Forces and potentials from energy bounds for ¹Σg⁺, ³Σu⁺ and ¹Σu⁺ in two electrons on charges 1/2, 3/2 and 1/2 (line, R = 3 bohr)

Two electrons move in the continuum around fixed point charges: X(1), X(2) and X(3) lie on a line in that order, with spacing R, where R = 3. In atomic units Ĥ = h₁ + h₂ + 1/r₁₂, with h = −∇²/2 − (1/2)/r_X(1) − (3/2)/r_X(2) − (1/2)/r_X(3). Energies omit the Coulomb energy among the centres, 2·(3/4)/3 + (1/4)/6 ≈ 0.542. The point group is D∞h, of whose rotations about the z axis only multiples of 45° are used to sort the states. In each of the sectors ¹Σg⁺ (totally symmetric), ³Σu⁺ (transforming like z) and ¹Σu⁺, the levels are E₀ ≤ E₁ ≤ …, with each multiplet counted once. What does an enclosure of E₀ prove about the exact state?

Bounds are rounded outwards (lower ones and ρ down, upper ones up), and the factor 2λ + 2c − s is rounded up. Relative widths come from the printed numbers.

Certified lower bounds on the levels of h include −1.4592 (1σg), −0.6782 (1σu), −0.5989 (2σg), −0.3853 (3σg), −0.3161 (2σu) and −0.2213 (3σu). Their sums bound the levels of Ĥ, as the repulsion is positive. Bazley's projection, 1/r₁₂ ≥ (Q r₁₂ Q)⁻¹ with Q spanned by the pairs of 43 orbitals, restores part of it:

sector | some low configurations without repulsion | Bazley's E₀ ≥ | Bazley's E₁ ≥
¹Σg⁺ | (1σg)² −2.9184, 1σg 2σg −2.0581, 1σg 3σg −1.8445 | −2.1704 | −1.7142
³Σu⁺ | 1σg 1σu −2.1374, 1σg 2σu −1.7753, 1σg 3σu −1.6805 | −1.8024 | −1.6162
¹Σu⁺ | 1σg 1σu −2.1374, 1σg 2σu −1.7753, 1σg 3σu −1.6805 | −1.7777 | −1.6162

A normalized ψ of K correlated Gaussians has λ = ⟨Ĥ⟩ and r = (Ĥ − λ)ψ. Even with half its kinetic energy, h is certified to stay above −2.8. So with T the electrons' kinetic energy and any s > 0, Ĥ + c ≥ (T + s)/2 for c = 5.6 + s/2. Given ρ ≤ E₁ and μ ≥ ⟨r|(Ĥ + c)⁻¹|r⟩, the weighted Temple inequality bounds λ − E₀ by ε = μ(ρ + c)/(ρ − λ). Where Bazley's bound on E₀ is closer, ε is the distance to that. The part χ of ψ orthogonal to the exact state lies above ρ and has ⟨χ|Ĥ − E₀|χ⟩ ≤ ε, so ‖χ‖² ≤ b = ε/(ρ − λ) and ⟨χ|T|χ⟩ ≤ τ = 2ε + (2λ + 2c − s)b. By hydrogen's inequality ⟨χ|1/r|χ⟩ ≤ ‖χ‖‖∇χ‖, its 1/r₁₂ is at most √(bτ), and its Σ1/r over both electrons twice that. For an operator A ≥ 0, √⟨A⟩ obeys the triangle inequality, so the exact mean lies between the two values (√⟨ψ|A|ψ⟩ ± √⟨χ|A|χ⟩)², once the larger is divided by 1 − b. Each step is rounded outwards, with μ covering the rounding of λ, and each ± has one more unit in its last digit for the rounding of the root before it.

¹Σg⁺ has ρ = −1.715, s = 2 and c = 6.6. Some smaller bases give:

K | λ | μ | ε | b | τ | √(T in ψ) ± √τ | exact T
16 | −2.1343 | 0.00126 | 0.0147 | 0.0351 | 0.273 | 1.214 ± 0.524 | [0.4, 3.2]
32 | −2.13484 | 0.000138 | 0.00161 | 0.00384 | 0.0299 | 1.215 ± 0.174 | [1.08, 1.94]
64 | −2.134892 | 9.39×10⁻⁶ | 0.000110 | 0.000262 | 0.00204 | 1.2146 ± 0.0453 | [1.36, 1.59]

At K = 128 (11 s), λ = −2.13489540 and μ = 5.69×10⁻⁷. Rounding up, ε = 0.00000662, b = 0.00000662/0.41989540 = 1.58×10⁻⁵, τ = 2·0.00000662 + 6.94·1.58×10⁻⁵ = 0.000123 and √(bτ) = 4.41×10⁻⁵.

A | mean in ψ | its root ± √(bound in χ) | exact mean | relative width
T | 1.47520 | 1.2146 ± 0.0112 | [1.448, 1.503] | 3.7%
1/r₁₂ | 0.636368 | 0.79773 ± 0.00666 | [0.625, 0.648] | 3.6%
Σ1/r_X(1) | 0.681057 | 0.82526 ± 0.00941 | [0.665, 0.697] | 4.7%
Σ1/r_X(2) | 2.376937 | 1.54173 ± 0.00941 | [2.348, 2.407] | 2.5%

³Σu⁺ has ρ = −1.617, s = 2 and c = 6.6. Some smaller bases give:

K | λ | μ | ε | b | τ | √(T in ψ) ± √τ | exact T
32 | −1.79995 | 0.000198 | 0.00245 | 0.0134 | 0.107 | 1.157 ± 0.329 | [0.6, 2.3]
64 | −1.800041 | 1.40×10⁻⁵ | 0.000382 | 0.00209 | 0.0167 | 1.157 ± 0.131 | [1.05, 1.67]
128 | −1.8000465 | 1.43×10⁻⁶ | 0.0000390 | 0.000214 | 0.00171 | 1.1569 ± 0.0415 | [1.24, 1.44]

At K = 256 (43 s), λ = −1.80004695 and μ = 2.96×10⁻⁷. Rounding up, ε = 0.00000806, b = 0.00000806/0.18304695 = 4.41×10⁻⁵, τ = 2·0.00000806 + 7.60·4.41×10⁻⁵ = 0.000352 and √(bτ) = 0.000125.

A | mean in ψ | its root ± √(bound in χ) | exact mean | relative width
T | 1.33836 | 1.1569 ± 0.0189 | [1.295, 1.383] | 6.6%
1/r₁₂ | 0.30346 | 0.5509 ± 0.0113 | [0.291, 0.317] | 8.6%
Σ1/r_X(1) | 0.75591 | 0.8694 ± 0.0160 | [0.728, 0.784] | 7.4%
Σ1/r_X(2) | 1.79064 | 1.3381 ± 0.0160 | [1.747, 1.834] | 4.9%

¹Σu⁺ has ρ = −1.617, s = 2 and c = 6.6. Some smaller bases give:

K | λ | μ | ε | b | τ | √(T in ψ) ± √τ | exact T
32 | −1.77359 | 0.000193 | 0.00411 | 0.0263 | 0.210 | 1.174 ± 0.460 | [0.5, 2.8]
64 | −1.773673 | 1.75×10⁻⁵ | 0.000557 | 0.00356 | 0.0284 | 1.174 ± 0.170 | [1.00, 1.82]
128 | −1.7736805 | 1.68×10⁻⁶ | 0.0000535 | 0.000342 | 0.00273 | 1.1736 ± 0.0524 | [1.25, 1.51]

At K = 256 (37 s), λ = −1.7736810 and μ = 3.25×10⁻⁷. Rounding up, ε = 0.0000104, b = 0.0000104/0.1566810 = 6.64×10⁻⁵, τ = 2·0.0000104 + 7.66·6.64×10⁻⁵ = 0.000530 and √(bτ) = 0.000188.

A | mean in ψ | its root ± √(bound in χ) | exact mean | relative width
T | 1.37730 | 1.1736 ± 0.0232 | [1.32, 1.44] | 8.7%
1/r₁₂ | 0.30429 | 0.5516 ± 0.0139 | [0.289, 0.320] | 10%
Σ1/r_X(1) | 0.73914 | 0.8597 ± 0.0195 | [0.705, 0.774] | 9.3%
Σ1/r_X(2) | 1.81076 | 1.3456 ± 0.0195 | [1.75, 1.87] | 6.6%

The total energy E is E₀ ∈ [λ − ε, λ] plus the centres' own [0.5416, 0.5417]. The virial theorem gives the force on a uniform stretch, −R dE/dR = E + ⟨T⟩:

state | E | E + ⟨T⟩ | dE/dR | the frame tends to
¹Σg⁺ | [−1.5934, −1.5931] | [−0.1454, −0.0901] | [0.030, 0.049] | shrink
³Σu⁺ | [−1.2585, −1.2583] | [0.0365, 0.1247] | [−0.042, −0.012] | expand
¹Σu⁺ | [−1.2321, −1.2319] | [0.0879, 0.2081] | [−0.070, −0.029] | expand

The exact means are ordered (with overlapping ones in braces) as follows.
T: {³Σu⁺, ¹Σu⁺} < ¹Σg⁺
1/r₁₂: {¹Σu⁺, ³Σu⁺} < ¹Σg⁺
Σ1/r_X(1): ¹Σg⁺ < {¹Σu⁺, ³Σu⁺}
Σ1/r_X(2): {³Σu⁺, ¹Σu⁺} < ¹Σg⁺